Building a superpotential for a well behind a barrier, one function at a time

In the continuum in three dimensions, H = −∇² + V(r) (ħ = 1, mass ½), with V(r) = 3(r − 3)e^(−r). Bound the lowest level E with ℓ = 0 by factorizing H. Errors are relative to the binding energy.

Bounds are rounded outwards (lower ones down, upper ones up). Errors come from the printed numbers, unless stated otherwise.

For ℓ = 0 and any φ(r), let A = d/dr − 1/r + φ. On reduced radial functions H = A†A + L, where L = V + φ′ + 2φ/r − φ², so E ≥ inf L (Barta), as A†A ≥ 0. If the solution of Au = 0 has a finite norm and energy, it gives the upper bound ⟨L⟩. Maximizing inf L is a convex problem. Of 27 candidate terms, each step adds the one that does best and can be rounded and proved in interval arithmetic, with near ties going to the shorter formula. A few of the others, picked by rank, are compared with it, using unrounded and uncertified optima. The tables give each step's bounds, L at a few radii, and the time to round and prove the lower bound. Errors are measured from the middle of the node count's interval.

1. Alone, r e^(−r) leaves an error of 44%. Using r/(1 + r²) instead would make it 1.3 times as large, and using r/√(0.04 + r²) instead would make it 1.4 times as large. With φ = 3r e^(−r), L = −9r²e^(−2r) ≥ −1.219, tightest at r ≈ 1.0.
2. Adding r/(25 + r²) removes 75% of the error. That gain would be 99% as large with r e^(−0.04r²), under 1% with 1/√r and under 1% with a constant. With φ = 2.3r e^(−r) + 9.7r/(25 + r²), L = 29.1/(25 + r²) − 2.1e^(−r) + 0.7r e^(−r) − 113.49r²/(25 + r²)² − 44.62r²e^(−r)/(25 + r²) − 5.29r²e^(−2r) ≥ −0.938, tightest at r ≈ 0 and 1.3. Here u = r (25 + r²)^(−4.85) exp(2.3e^(−r) + 2.3r e^(−r)).
3. Adding r/(1 + r²) removes 81% of the error. That gain would be 99% as large with r e^(−5r), 93% with a constant and 82% with r e^(−25r²). With φ = 2.86r e^(−r) + 11r/(25 + r²) − 0.587r/(1 + r²), L = −1.761/(1 + r²) + 33/(25 + r²) − 0.42e^(−r) + 0.14r e^(−r) + 0.829431r²/(1 + r²)² + 12.914r²/((1 + r²)(25 + r²)) − 143r²/(25 + r²)² + 3.35764r²e^(−r)/(1 + r²) − 62.92r²e^(−r)/(25 + r²) − 8.1796r²e^(−2r) ≥ −0.864, tightest at r ≈ 0.37 and 1.4.
4. Adding r/√(1 + r²) removes 62% of the error. That gain would be 94% as large with r e^(−0.2r). With φ = 2.81r e^(−r) + 14r/(25 + r²) − 0.353r/(1 + r²) − 0.3014r/√(1 + r²), φ′ = 2.81(1 − r)e^(−r) − 14(5 + r)(r − 5)/(25 + r²)² + 0.353(1 + r)(r − 1)/(1 + r²)² − 0.3014/(1 + r²)^(3/2) and L ≥ −0.8533, tightest at r ≈ 0, 0.52, 1.3 and 4.8.
5. Adding r e^(−0.04r²) removes 52% of the error. That gain would be 98% as large with r e^(−0.5r). With φ = 2.78r e^(−r) + 8r/(25 + r²) − 0.22r/(1 + r²) − 0.477r/√(1 + r²) + 0.31408r e^(−0.04r²), φ′ = 2.78(1 − r)e^(−r) − 8(5 + r)(r − 5)/(25 + r²)² + 0.22(1 + r)(r − 1)/(1 + r²)² − 0.477/(1 + r²)^(3/2) + 0.0125632(25 − 2r²)e^(−0.04r²) and L ≥ −0.8499, tightest at r ≈ 0.65, 1.4 and 2.9.

A validated node count gives −0.846810 < E < −0.846809.
step | lower | error | upper | error | L(0.2) | L(0.59) | L(1.1) | L(1.9) | L(4) | time
1 | −1.219 | 44% | u ∉ L² | – | −0.241 | −0.963 | −1.207 | −0.727 | −0.048 | 9 ms
2 | −0.938 | 11% | −0.8455 | 0.15% | −0.650 | −0.754 | −0.927 | −0.868 | −0.705 | 40 ms
3 | −0.864 | 2.0% | −0.84651 | 0.035% | −0.851 | −0.852 | −0.855 | −0.843 | −0.751 | 70 ms
4 | −0.8533 | 0.77% | u ∉ L² | – | −0.8255 | −0.8525 | −0.8515 | −0.8398 | −0.8434 | 0.1 s
5 | −0.8499 | 0.36% | u ∉ L² | – | −0.8096 | −0.8495 | −0.8488 | −0.8475 | −0.8123 | 0.2 s

Refitting without one term multiplies the final unrounded error by 120 (r e^(−r)), 1.4 (r/(25 + r²)), 3.8 (r/(1 + r²)), 5.6 (r/√(1 + r²)) and 2.2 (r e^(−0.04r²)).